Weighted Anderson clusters for the spin-(1, 1, ½) Heisenberg comb with two-spin teeth

Each cell n ∈ ℤ has spins aₙ, bₙ and cₙ of lengths 1, 1 and ½ (ħ = 1), and

H = Σₙ [aₙ·aₙ₊₁ + aₙ·bₙ + bₙ·cₙ].

Bound the ground-state energy per cell, e, by sharing each coupling among its copies in a finite cluster, equally and then optimally.

Gaps and percentage ranges come from the printed, rounded bounds, and the ranges are rounded outwards (lower ends down, upper ends up).

If the translates of K add up to H, then e is at least K's lowest level. All bounds are verified and rounded outwards. On the consecutive sites a₁, b₁, c₁, a₂ (written a₁…a₂), equal shares give

K = a₁·a₂ + a₁·b₁ + b₁·c₁.

For total spin ½, with a₁ + b₁ and a₁ + b₁ + c₁ of lengths (0, ½), (1, ½), (1, 3/2) or (2, 3/2), the matrix is [[−2, 7√2/6, −2/3, 0], [7√2/6, −13/6, −√2/6, −√10/6], [−2/3, −√2/6, −19/12, 5√5/12], [0, −√10/6, 5√5/12, −5/4]]. The sectors of K begin at −3.883 for total spin ½ (4 multiplets), −2.805 for 3/2 (5), −0.662 for 5/2 (3) and 2.5 for 7/2 (1). The lowest is a root of 4λ⁴ + 28λ³ + 55λ² + 23λ − 10. So e ≥ −3.883.

On a₁…a₃, equal shares give

K = (1/2) (a₁·a₂ + a₂·a₃ + a₁·b₁ + a₂·b₂ + b₁·c₁ + b₂·c₂).

The lowest sectors of K begin at −3.158 for total spin 0 (21 multiplets), −3.573 for 1 (51), −3.038 for 2 (55) and −2.321 for 3 (39). So e ≥ −3.573.

The lowest multiplet has ⟨a₁·a₂⟩ = −1.16 and ⟨a₂·a₃⟩ = −1.40; ⟨a₁·b₁⟩ = −1.49 and ⟨a₂·b₂⟩ = −1.24; ⟨b₁·c₁⟩ = −0.911 and ⟨b₂·c₂⟩ = −0.942. To first order, moving part of a positive coupling to a copy with a higher mean raises the level, though the joint optimum need not follow this for every copy. Optimizing and rounding gives

K = 0.5 a₁·a₂ + 0.5 a₂·a₃ + 0.2 a₁·b₁ + 0.8 a₂·b₂ + 0.2 b₁·c₁ + 0.8 b₂·c₂.

The lowest sectors of K begin at −3.322 for total spin 0, −3.539 for 1, −3.280 for 2 and −2.834 for 3. So e ≥ −3.539. This cluster's −3.537 in the table below uses the shares before rounding.

Matrix-product states of bond dimension χ give e ≤ −3.085 (χ = 2), −3.356 (χ = 4), −3.384 (χ = 8), −3.399 (χ = 16) and −3.402 (χ = 32 to 48). For 9 of the 16 clusters tried, picked by their results, the table has the lower bound with equal shares, that level's total spin, and the bound with optimized shares. A gap is the distance to −3.402 as a fraction of |e| ≈ 3.402.

cluster | spins | states | equal shares | total spin | gap | optimized | gap | time
a₁…a₂ | 4 | 54 | −3.883 | ½ | 14% | −3.883 | 14% | 0.01 s
a₁…b₂ | 5 | 162 | −3.858 | ½ | 13% | −3.850 | 13% | 0.02 s
a₁…c₂ | 6 | 324 | −3.850 | 0 | 13% | −3.850 | 13% | 0.01 s
c₁…c₃ | 7 | 648 | −3.850 | ½ | 13% | −3.850 | 13% | 0.02 s
a₁…a₃ | 7 | 972 | −3.573 | 1 | 5.0% | −3.537 | 4.0% | 0.07 s
b₁…b₃ | 7 | 972 | −3.871 | degenerate | 14% | −3.850 | 13% | 0.04 s
c₁…a₄ | 8 | 1944 | −3.573 | degenerate | 5.0% | −3.537 | 4.0% | 0.08 s
a₁…c₃ | 9 | 5832 | −3.572 | ½ | 5.0% | −3.527 | 3.7% | 0.2 s
a₁…a₄ | 10 | 17496 | −3.553 | ½ | 4.4% | −3.497 | 2.8% | 0.6 s

So −3.497 ≤ e ≤ −3.402. The lower bound comes from the row a₁…a₄, whose shares are listed below. Optimized, a₁…a₃ already beats the −3.553 of ten spins with equal shares. The cluster b₁…b₃, which cuts a₁·a₂, a₁·b₁ on the left and a₃·a₄, b₃·c₃ on the right, leaves an optimized gap of 0.448, which is 3.3 times the 0.135 of a₁…a₃, which cuts a₀·a₁ on the left and a₃·a₄, a₃·b₃ on the right. On a₁…a₃ optimizing gains 0.036. With the rest kept equal, reweighting aₙ·aₙ₊₁ alone recovers 29% of the unrounded gain; aₙ·bₙ alone, 71%; bₙ·cₙ alone, 3% (separate gains need not add up).

On a₁…a₄, the rounded shares below, listed from left to right, prove e ≥ −3.497. At the optimum, some state of the lowest level gives all copies of a term one mean. The means are uncertified.

term | copies' means at equal shares | new shares | common mean at the optimum | trial state
aₙ·aₙ₊₁ | −1.28, −0.99, −1.47 | 0.3, 0.5, 0.2 | −1.203 | −1.110
aₙ·bₙ | −1.47, −1.35, −1.27 | 0.1, 0.49, 0.41 | −1.352 | −1.350
bₙ·cₙ | −0.94, −0.95, −0.95 | 0.08, 0.5, 0.42 | −0.941 | −0.943

The classical energy is −2.5, so fluctuations deepen it by 36.0 to 39.9%. Linear spin-wave theory gives −3.2973, above [−3.497, −3.402].

With coupling J on bₙ·cₙ, the cluster a₁…a₃ has these rounded best shares. The upper bounds use χ ≤ 16.

J | equal-share bound | shares of aₙ·aₙ₊₁ | aₙ·bₙ | bₙ·cₙ | e ≥ | e ≤
0.25 | −2.942 | 0.6, 0.4 | 0.2, 0.8 | 0.1, 0.15 | −2.890 | −2.745
0.5 | −3.131 | 0.55, 0.45 | 0.25, 0.75 | 0.15, 0.35 | −3.088 | −2.944
1.5 | −4.046 | 0.5, 0.5 | 0.2, 0.8 | 0.3, 1.2 | −4.013 | −3.878
2 | −4.531 | 0.5, 0.5 | 0.25, 0.75 | 0.5, 1.5 | −4.499 | −4.365